Ground-space overlaps and the gap of a spin-2 chain with a deformed double valence bond

On an infinite chain with the spin-2 states |2⟩, |1⟩, |0⟩, |−1⟩, |−2⟩, Ω has amplitudes ⋯A(s₁)A(s₂)⋯, where
A(2) = [[0,0,6], [0,0,0], [0,0,0]]
A(1) = [[0,1,0], [0,0,−1], [0,0,0]]
A(0) = [[1,0,0], [0,−3,0], [0,0,1]]
A(−1) = [[0,0,0], [−1,0,0], [0,1,0]]
A(−2) = [[0,0,0], [0,0,0], [1,0,0]]
In H = Σhᵢ, each h projects 2 adjacent sites on the kernel of their density matrix in Ω. Bound the bulk gap Δ.

All bounds are rounded outwards (lower ones down, upper ones up). Percentages come from the printed bounds.

The entries of A(s₁)A(s₂) give the 2-site states that occur in Ω:
(1,1): 6|2,−2⟩ − |1,−1⟩ + |0,0⟩
(1,2): 6|2,−1⟩ − 3|1,0⟩ + |0,1⟩
(1,3): 6|2,0⟩ − |1,1⟩ + 6|0,2⟩
(2,1): −|1,−2⟩ + 3|0,−1⟩ − |−1,0⟩
(2,2): −|1,−1⟩ + 9|0,0⟩ − |−1,1⟩
(2,3): −|1,0⟩ + 3|0,1⟩ − 6|−1,2⟩
(3,1): |0,−2⟩ − |−1,−1⟩ + |−2,0⟩
(3,2): |0,−1⟩ − 3|−1,0⟩ + |−2,1⟩
(3,3): |0,0⟩ − |−1,1⟩ + 6|−2,2⟩
They span 9 of 25 dimensions. Products of length 2 span all 3×3 matrices and 3 sites have exactly 9 zero-energy states. So on any longer stretch those differ only by their end indices, and Ω is the infinite chain's only one.

Lower bounds. Let εₘ be the least nonzero level of m consecutive terms with open ends. Terms more than 1 apart commute, so their products are ≥ 0, and ‖h‖ ≤ 1. Squaring the block and adding its translates, as Knabe did, then gives Δ ≥ (mεₘ − 1)/(m − 1), which no length below makes positive. A semidefinite program also looks for a γ for which H² − γH splits into positive m-term pieces and positive distant products, so Δ ≥ γ.
m | largest matrix | εₘ ≥ | unknowns in the program | γ | seconds
2 | 19 | 0.0103 | 21 | fails (≈ −0.82) | 0.06
3 | 85 | 0.0153 | 768 | fails (≈ −0.060) | 1
4 | 381 | 0.0185 | – | not run | 0.6

The transfer map E(X) = ΣA(s)XA(s)ᵀ is [[1,1,36], [1,9,1], [1,1,1]] on X₁₁,X₂₂,X₃₃, [[−3,−1], [−1,−3]] on X₁₂,X₂₃ (likewise transposed) and 1 on X₁₃ (likewise transposed). From (x + 4)²(x + 2)²(x − 1)²(x³ − 11x² − 19x + 280) = 0 its top eigenvalue is λ = 10.156, with left eigenvector L = diag(1, 4.710, 4.446) and right R = diag(1, 1.059, 0.2249). The next in modulus is 5.6894, so the correlation length is 1.73.

Inner products of n-site ground states are entries of Eⁿ, here block by block:
E²: [[38,46,73], [11,83,46], [3,11,38]]; [[10,6], [6,10]]; 1
E³: [[157,525,1487], [140,804,525], [52,140,157]]; [[−36,−28], [−28,−36]]; 1
They fix δ = ‖G_XY G_YZ − G_XYZ‖, where G projects on the zero-energy states of adjacent stretches X, Y, Z. Following Fannes, Nachtergaele and Werner, cover the chain by blocks XY of m terms, s = |X| = |Z| sites apart. Each is at least εₘ(1 − G), and those projectors add up to an operator with gap at least 1 − 2δ. Averaging over the s placements gives Δ ≥ (s/m)εₘ(1 − 2δ):
2+1+2 sites: δ ≤ 0.819, no bound
2+2+2 sites: δ ≤ 0.384, Δ ≥ (2/3)·0.0153·0.232 ≥ 0.00236
3+2+3 sites: δ ≤ 0.364, Δ ≥ (3/4)·0.0185·0.272 ≥ 0.00377
Nachtergaele's martingale method instead sorts an excitation by the leftmost site Z at which it leaves the ground space. If YZ has n sites and m terms, X is infinite and δ√n < 1, then Δ ≥ εₘ(1 − δ√n)²/m:
∞+2+1 sites: δ ≤ 0.377, δ√3 ≤ 0.653, Δ ≥ 0.0103·0.347²/2 ≥ 0.000620
∞+3+1 sites: δ ≤ 0.268, δ√4 ≤ 0.536, Δ ≥ 0.0153·0.464²/3 ≥ 0.00109
∞+4+1 sites: δ ≤ 0.116, δ√5 ≤ 0.26, Δ ≥ 0.0185·0.74²/4 ≥ 0.00253

One site has density matrix [[0.1141,0,0,0,0], [0,0.0298,0,0,0], [0,0,0.6608,0,0], [0,0,0,0.1327,0], [0,0,0,0,0.0626]]. A single mode Σₓe^(ikx)(Oₓ − ⟨O⟩)Ω is orthogonal to Ω, so Δ is at most its energy f/S, where f and S are the Fourier sums over all x of ⟨O₀†HOₓ⟩ and of the connected Cₓ = ⟨O₀†Oₓ⟩. Cₓ and S come from unrounded values. The 9 best distinct bounds from Sᶻ and the |s⟩⟨t|, with k the best multiple of π/2 or π/3 for each O:
O | ⟨O⟩ | C₀, C₁, C₂ | f | k | S | Δ ≤
Sᶻ | 0 | 0.869, −0.647, 0.311 | 0.175 − 0.175 cos k | π | 3.35 | 0.105
|2⟩⟨2| | 0.114 | 0.101, −0.0130, 0.0268 | 0.0351 − 0.0111 cos k | 0 | 0.147 | 0.164
|2⟩⟨0| | 0 | 0.661, 0.0112, 0.00111 | 0.6498 − 0.5251 cos k | 0 | 0.6857 | 0.182
|0⟩⟨1| | 0 | 0.0298, −0.00882, 0.00877 | 0.01205 + 0.0006238 cos k | π | 0.08069 | 0.142
|0⟩⟨0| | 0.661 | 0.224, 0.127, 0.0763 | 0.0866 + 0.00416 cos k | 0 | 0.817 | 0.112
|0⟩⟨−1| | 0 | 0.133, −0.0392, 0.0183 | 0.0715 + 0.000449 cos k | π | 0.274 | 0.260
|−1⟩⟨0| | 0 | 0.661, −0.0392, 0.0183 | 0.278 + 0.0250 cos k | π | 0.802 | 0.316
|−1⟩⟨−1| | 0.133 | 0.115, −0.0114, 0.0137 | 0.0628 + 0.00260 cos k | π | 0.179 | 0.337
|−2⟩⟨−2| | 0.0626 | 0.0587, −0.00392, 0.0179 | 0.0218 − 0.00411 cos k | 0 | 0.103 | 0.172
Optimizing a plane wave of one tensor that replaces the A's on 1, 2, 3 sites (36, 180, 900 parameters, 7 s) gives Δ ≤ 0.0748, 0.0511, 0.0474 at k = 0.

So 0.00377 ≤ Δ ≤ 0.0474, a width of 92% of the upper bound. Overlapping blocks reach 8.0% of the upper bound, and the martingale method 5.3%.